Anticommutation bounds for the Γ model on an edge-capped square

With Pauli matrices X, Y, Z on 5 sites, H is the sum of
YᵢZⱼ + ZᵢYⱼ on i–j = 1–2, 3–4
XᵢZⱼ + ZᵢXⱼ on i–j = 1–4, 2–5
XᵢYⱼ + YᵢXⱼ on i–j = 1–5, 2–3
Bound its lowest eigenvalue E₀.

Bounds, including those on the stars' eigenvalues, are rounded outwards (lower ones down, upper ones up). Percentages come from the printed bounds.

The 12 terms alone give E₀ ≥ −12×1 = −12. If strings P anticommute in pairs, (Σ cP)² = Σ c². Split H into such groups, and add up their minima:
  Y₁Z₂ + X₂Z₅ + Y₂X₃ ≥ −√3
  Z₁Y₂ + X₁Z₄ + Y₁X₅ ≥ −√3
  Y₃Z₄ + Z₁X₄ ≥ −√2
  Z₃Y₄ + X₂Y₃ ≥ −√2
  Z₂X₅ + X₁Y₅ ≥ −√2
So E₀ ≥ −2×√3 − 3×√2 ≥ −7.707.

Halving some terms between two groups does better:
  Y₁Z₂ + X₂Z₅ + Y₂X₃ ≥ −√3
  0.5Z₁Y₂ + X₁Z₄ + Y₁X₅ ≥ −1.5
  0.5Z₁Y₂ + Z₂X₅ + X₁Y₅ ≥ −1.5
  Y₃Z₄ + Z₁X₄ ≥ −√2
  Z₃Y₄ + X₂Y₃ ≥ −√2
So E₀ ≥ −√3 − 2×1.5 − 2×√2 ≥ −7.561.

Or split H into stars, each with half of each of one site's bonds. Their lowest eigenvalues are at least −1.708 for {1,2} and −1.367 for {3,4,5}, so E₀ ≥ −7.517.

From above, take a stabilizer state with X₁Z₄ = Z₁X₄ = X₂Z₅ = Z₂X₅ = −1. The other 8 terms average 0, as each anticommutes with one of these (Y₁Z₂ with X₁Z₄, Z₁Y₂ with X₁Z₄, Y₃Z₄ with Z₁X₄, Z₃Y₄ with X₁Z₄, X₁Y₅ with Z₁X₄, Y₁X₅ with X₁Z₄, X₂Y₃ with Z₂X₅, Y₂X₃ with X₂Z₅). So E₀ ≤ −4×1 = −4.

Diagonalization certifies −5.73294 ≤ E₀ ≤ −5.73293. Relative to that upper bound, the groups are 32% off, the stars 31% and the stabilizer state 30%. A moment bound minimizes ⟨H⟩ requiring only ⟨O†O⟩ ≥ 0, for O in the span of 1 and:
  the 15 single Paulis (50 moments after symmetry): E₀ ≥ −10.256, 79% off
  the 12 terms, knowing only which anticommute (Lovász): E₀ ≥ −7.264, 27% off
  the terms, with their true products (48 moments): E₀ ≥ −6.759, 18% off
  + all strings on a site or bond (255 moments): E₀ ≥ −5.969, 4.1% off
  + products of touching terms (255 moments, 0.1 s): E₀ ≥ −5.73294, <0.001% off
  + products of any two terms (255 moments, 0.2 s): E₀ ≥ −5.73294, <0.001% off

Uncertified means of each type of term:
term | Lovász | last relaxation | a ground state
YZ | −0.683 | −0.291 | −0.291
ZY | −0.538 | −0.248 | −0.248
XZ | −0.583 | −0.717 | −0.717
ZX | −0.622 | −0.447 | −0.447
XY | −0.583 | −0.717 | −0.717
YX | −0.622 | −0.447 | −0.447